A Jastrow factor for the transverse-field Ising model on a graph of six sites and seven bonds

Each site has a spin ½ with Pauli matrices X, Y, Z, and a string is a product of these. Enclose the lowest eigenvalue E₀ of
  (a) H = −3Z₁Z₂ − Z₁Z₃ − Z₂Z₃ − Z₂Z₄ − 3Z₃Z₅ − Z₄Z₅ − 3Z₄Z₆ − X₁ − 2X₂ − X₃ − 3X₄ − 2X₅ − 3X₆
  (b) H = −Z₁Z₂ − Z₁Z₃ − Z₂Z₃ − Z₂Z₄ − Z₃Z₅ − Z₄Z₅ − Z₄Z₆ − 5X₁ − 5X₂ − 5X₃ − 5X₄ − 5X₅ − 5X₆

Bounds are rounded outwards (lower ones down, upper ones up). Percentages come from the rounded numbers as printed.

(a) Call a bond broken if its ZZ term is positive, and let ψ be the product of a factor x for each broken bond. No off-diagonal element of H is positive, so the least value of Hψ/ψ is a lower bound (Barta). Flipping a spin multiplies ψ by x for each of its bonds that breaks, and by 1/x for each that heals. Divide the size of each ZZ coupling into shares for its first and second site. Then Hψ/ψ is a sum over sites of a field term, the coefficient of X times those factors, and a bond term, the shares of the broken bonds minus those of the others. Each site can be minimized separately. Take
bond | x | shares of its two sites
1–2 | 2/5 | 1, 2
1–3 | 4/5 | 1/2, 1/2
2–3 | 7/8 | 3/4, 1/4
2–4 | 7/8 | 1/4, 3/4
3–5 | 2/5 | 3/4, 9/4
4–5 | 4/5 | 1/2, 1/2
4–6 | 3/5 | 3/2, 3/2
Each line names a site's bonds, and gives its field term plus its bond term for every pattern, in binary order with 1 for broken (00, 01, 10, 11 for two bonds):
  site 1 (1–2, 1–3), x = (2/5, 4/5), shares (1, 1/2): −8/25 − 3/2, −1/2 − 1/2, −2 + 1/2, −25/8 + 3/2; least −91/50
  site 2 (1–2, 2–3, 2–4), x = (2/5, 7/8, 7/8), shares (2, 3/4, 1/4): −49/80 − 3, −4/5 − 5/2, −4/5 − 3/2, −256/245 − 1, −245/64 + 1, −5 + 3/2, −5 + 5/2, −320/49 + 3; least −289/80
  site 3 (1–3, 2–3, 3–5), x = (4/5, 7/8, 2/5), shares (1/2, 1/4, 3/4): −7/25 − 3/2, −7/4, −64/175 − 1, −16/7 + 1/2, −7/16 − 1/2, −175/64 + 1, −4/7, −25/7 + 3/2; least −29/14
  site 4 (2–4, 4–5, 4–6), x = (7/8, 4/5, 3/5), shares (3/4, 1/2, 3/2): −63/50 − 11/4, −7/2 + 1/4, −63/32 − 7/4, −175/32 + 5/4, −288/175 − 5/4, −32/7 + 7/4, −18/7 − 1/4, −50/7 + 11/4; least −123/28
  site 5 (3–5, 4–5), x = (2/5, 4/5), shares (9/4, 1/2): −16/25 − 11/4, −1 − 7/4, −4 + 7/4, −25/4 + 11/4; least −7/2
  site 6 (4–6), x = (3/5), shares (3/2): −9/5 − 3/2, −5 + 3/2; least −7/2
So E₀ ≥ −91/50 − 289/80 − 29/14 − 123/28 − 7/2 − 7/2 ≥ −18.8968.

For an upper bound, take these blocks side by side (unnormalized, with Z = 1 on ↑):
  |↑↑⟩ + |↑↓⟩ + |↓↑⟩ + 6|↓↓⟩ on sites 1 and 2, with ⟨X₁⟩ = ⟨X₂⟩ = 14/39, ⟨Z₁⟩ = ⟨Z₂⟩ = −35/39, ⟨Z₁Z₂⟩ = 35/39
  |↑↑⟩ + |↑↓⟩ + 2|↓↑⟩ + 7|↓↓⟩ on sites 3 and 5, with ⟨X₃⟩ = 18/55, ⟨Z₃⟩ = −51/55, ⟨X₅⟩ = 6/11, ⟨Z₅⟩ = −9/11, ⟨Z₃Z₅⟩ = 9/11
  3|↑↑⟩ + 2|↑↓⟩ + 3|↓↑⟩ + 6|↓↓⟩ on sites 4 and 6, with ⟨X₄⟩ = 21/29, ⟨Z₄⟩ = −16/29, ⟨X₆⟩ = 24/29, ⟨Z₄Z₆⟩ = 16/29
A term's mean is the product of its parts' means in the blocks. This gives ⟨H⟩ = −3·(35/39) − (−35/39)·(−51/55) − (−35/39)·(−51/55) − (−35/39)·(−16/29) − 3·(9/11) − (−16/29)·(−9/11) − 3·(16/29) − 14/39 − 2·(14/39) − 18/55 − 3·(21/29) − 2·(6/11) − 3·(24/29) ≤ −16.5631.

Hence −18.8968 ≤ E₀ ≤ −16.5631, a gap of 14% of the trial energy's depth below the spectrum's mean (at 0). Numerically (uncertified) E₀ ≈ −16.7931, so the lower bound has 90% of the slack.

(b) Take
bond | x | shares of its two sites
1–2 | 7/8 | 1/2, 1/2
1–3 | 7/8 | 1/2, 1/2
2–3 | 7/8 | 1/2, 1/2
2–4 | 7/8 | 1/2, 1/2
3–5 | 7/8 | 1/2, 1/2
4–5 | 7/8 | 1/2, 1/2
4–6 | 7/8 | 1/2, 1/2
The site terms are
  sites 1 (1–2, 1–3) and 5 (3–5, 4–5), x = (7/8, 7/8), shares (1/2, 1/2): −245/64 − 1, −5, −5, −320/49 + 1; least −271/49
  sites 2 (1–2, 2–3, 2–4), 3 (1–3, 2–3, 3–5) and 4 (2–4, 4–5, 4–6), x = (7/8, 7/8, 7/8), shares (1/2, 1/2, 1/2): −1715/512 − 3/2, −35/8 − 1/2, −35/8 − 1/2, −40/7 + 1/2, −35/8 − 1/2, −40/7 + 1/2, −40/7 + 1/2, −2560/343 + 3/2; least −4091/686
  site 6 (4–6), x = (7/8), shares (1/2): −35/8 − 1/2, −40/7 + 1/2; least −73/14
So E₀ ≥ −271/49 − 4091/686 − 4091/686 − 4091/686 − 271/49 − 73/14 ≥ −34.1662.

For an upper bound, take these blocks side by side:
  5|↑↑↑⟩ + 4|↑↑↓⟩ + 4|↑↓↑⟩ + 4|↑↓↓⟩ + 4|↓↑↑⟩ + 4|↓↑↓⟩ + 4|↓↓↑⟩ + 5|↓↓↓⟩ on sites 1, 2 and 3, with ⟨X₁⟩ = ⟨X₂⟩ = ⟨X₃⟩ = 72/73, ⟨Z₂⟩ = ⟨Z₃⟩ = 0, ⟨Z₁Z₂⟩ = ⟨Z₁Z₃⟩ = ⟨Z₂Z₃⟩ = 9/73
  |↑↑↑⟩ + |↑↑↓⟩ + |↑↓↑⟩ + |↑↓↓⟩ + |↓↑↑⟩ + |↓↑↓⟩ + |↓↓↑⟩ + |↓↓↓⟩ on sites 4, 5 and 6, with ⟨X₄⟩ = ⟨X₅⟩ = ⟨X₆⟩ = 1, ⟨Z₄⟩ = ⟨Z₅⟩ = ⟨Z₄Z₅⟩ = ⟨Z₄Z₆⟩ = 0
This gives ⟨H⟩ = −9/73 − 9/73 − 9/73 − 5·(72/73) − 5·(72/73) − 5·(72/73) − 5 − 5 − 5 = −2202/73 ≤ −30.1643.

Hence −34.1662 ≤ E₀ ≤ −30.1643, a gap of 13% of the trial energy's depth below the spectrum's mean (at 0). Numerically E₀ ≈ −30.3699, so the lower bound has 95% of the slack.